Testing the textbook uncertainty estimate for a three-term power-law potential in three dimensions

(a) A particle in three dimensions has H = −∇² + V with V = r⁴/2 − r/2 − 16/r (ħ²/2m = 1). E₀ is its lowest energy with angular momentum ℓ = 1. The kinetic energy here is at least (25/4)/⟨r²⟩. Let C be the minimum over s > 0 of F = 25/(4s²) + V(s). Prove or refute the claim E₀ ≥ C.
(b) As in (a), with V = r⁴ − r/2 − 16/r.
(c) As in (a), with V = 4r⁴ − r/2 − 16/r.

Bounds, including those on C, are rounded outwards (lower ones down, upper ones up). Gaps and percentages come from the rounded numbers as printed.

(a) Writing ψ = rYf(r), with Y a spherical harmonic, makes f a radial function in 5 dimensions, with ∇²f = f″ + 4f′/r and weight r⁴.

Jensen's inequality would settle it if V were convex in r², but −16/r is concave in it. Here F = s⁴/2 − s/2 − 16/s + 25/(4s²), and
  s²(F + 262/25) = s⁶/2 − s³/2 + 262s²/25 − 16s + 25/4 = (256/25)(s − 25/32)² + s³(s − 2/3)²(s/2 + 2/3) + (2/3)s²(s − 3/5)² + s³/270 ≥ 0
while F(3/4) = 81/512 − 3/8 − 64/3 + 100/9 = −48103/4608 < −10.439. So C is at most that, and at least −262/25 = −10.48.

The state f = e^(−ar) has ⟨rⁿ⁺¹⟩/⟨rⁿ⟩ = (n + 5)/(2a), and kinetic energy a². So ⟨H⟩ = a² + 105/(2a⁴) − 5/(4a) − 8a, which has a minimum near a = 4.06, and a = 4 gives E₀ ≤ 16 + 105/512 − 5/16 − 32 = −8247/512 < −16.107. That is less than C, so the claim is false.

A valid lower bound. For real W(r), integrating ‖f′ + Wf‖² by parts gives H = A†A + U, with A = d/dr + W and U = V + div W − W², where div W = W′ + 4W/r (it is enough to treat f that vanish near r = 0). As A†A ≥ 0, E₀ ≥ inf U, and a number lies under U if the difference can be written with no negative term. With W = a, U = r⁴/2 − r/2 − a² + (4a − 16)/r, and inf U is largest near a = 4.00. For W = 4,
  div W = 16/r and W² = 16
  U = r⁴/2 − r/2 − 16
  U + 406/25 = r⁴/2 − r/2 + 6/25 = r(r − 2/3)²(r/2 + 2/3) + (2/3)(r − 3/5)² + r/270 ≥ 0
so E₀ ≥ −406/25 = −16.24.

So −16.240 ≤ E₀ ≤ −16.107, a gap of 0.81% of the kinetic energy (16.4). Numerically (uncertified) E₀ ≈ −16.1196. On the same scale the lower bound misses it by 0.73%, and the upper by 0.077%. C ≈ −10.4471 lies above the numerical E₀ by 35% of that scale.

(b) Jensen's inequality would settle it if V were convex in r², but −16/r is concave in it. Here F = s⁴ − s/2 − 16/s + 25/(4s²), and
  s²(F + 31/3) = s⁶ − s³/2 + 31s²/3 − 16s + 25/4 = (s − 3/4)²(s⁴ + 3s³/2 + 27s²/16 + 32s/27 + 100/9) + s³/432 + 13s²/256 ≥ 0
while F(3/4) = 81/256 − 3/8 − 64/3 + 100/9 = −23687/2304 < −10.280. So C is at most that, and at least −31/3 > −10.334.

The state f = e^(−ar) has ⟨rⁿ⁺¹⟩/⟨rⁿ⟩ = (n + 5)/(2a), and kinetic energy a². So ⟨H⟩ = a² + 105/a⁴ − 5/(4a) − 8a, which has a minimum near a = 4.14, and a = 4 gives E₀ ≤ 16 + 105/256 − 5/16 − 32 = −4071/256 < −15.902. That is less than C, so the claim is false.

A valid lower bound. With W = br² + a, U = (1 − b²)r⁴ − 2abr² + (6b − 1/2)r − a² + (4a − 16)/r, and inf U is largest near a = 4.00 and b = 0.178. For W = r²/8 + 4,
  div W = 3r/4 + 16/r and W² = r⁴/64 + r² + 16
  U = 63r⁴/64 − r² + r/4 − 16
  U + 1159/72 = 63r⁴/64 − r² + r/4 + 7/72 = (r − 2/3)²(63r²/64 + 21r/16 + 3/16) + (1/8)(r − 1/3)² ≥ 0
so E₀ ≥ −1159/72 > −16.098.

So −16.098 ≤ E₀ ≤ −15.902, a gap of 1.2% of the kinetic energy (16.9). Numerically (uncertified) E₀ ≈ −15.9524. On the same scale the lower bound misses it by 0.86%, and the upper by 0.30%. C ≈ −10.2808 lies above the numerical E₀ by 34% of that scale.

(c) Jensen's inequality would settle it if V were convex in r², but −16/r is concave in it. Here F = 4s⁴ − s/2 − 16/s + 25/(4s²), and
  s²(F + 29/3) = 4s⁶ − s³/2 + 29s²/3 − 16s + 25/4 = (s − 2/3)²(4s⁴ + 16s³/3 + 16s²/3 + 229s/54 + 887/81) + 2(s − 133/162)² + 919/26244 ≥ 0
while F(2/3) = 64/81 − 1/3 − 24 + 225/16 = −12287/1296 < −9.480. So C is at most that, and at least −29/3 > −9.667.

The state f = e^(−ar) has ⟨rⁿ⁺¹⟩/⟨rⁿ⟩ = (n + 5)/(2a), and kinetic energy a². So ⟨H⟩ = a² + 420/a⁴ − 5/(4a) − 8a, which has a minimum near a = 4.45, and a = 9/2 gives E₀ ≤ 81/4 + 2240/2187 − 5/18 − 36 < −15.003. That is less than C, so the claim is false.

A valid lower bound. With W = kr² + br + a, U = (4 − k²)r⁴ − 2bkr³ − (2ak + b²)r² + (−2ab + 6k − 1/2)r + 5b − a² + (4a − 16)/r, and inf U is largest near a = 4.11, b = −0.404 and k = 1.24. For W = 5r²/4 − 7r/16 + 33/8,
  div W = 15r/2 − 35/16 + 33/(2r) and W² = 25r⁴/16 − 35r³/32 + 2689r²/256 − 231r/64 + 1089/64
  U = 39r⁴/16 + 35r³/32 − 2689r²/256 + 679r/64 − 1229/64 + 1/(2r)
  r(U + 382/25) = 39r⁵/16 + 35r⁴/32 − 2689r³/256 + 679r²/64 − 6277r/1600 + 1/2 = (r − 7/20)²[(r − 4/5)²(39r/16 + 57/10) + (r − 513/800)² + 1151/640000] + r²/64 + 89r/32000 + 1011/400000 ≥ 0
so E₀ ≥ −382/25 = −15.28.

So −15.280 ≤ E₀ ≤ −15.003, a gap of 1.5% of the kinetic energy (19.0). Numerically (uncertified) E₀ ≈ −15.1794. On the same scale the lower bound misses it by 0.53%, and the upper by 0.93%. C ≈ −9.4998 lies above the numerical E₀ by 30% of that scale.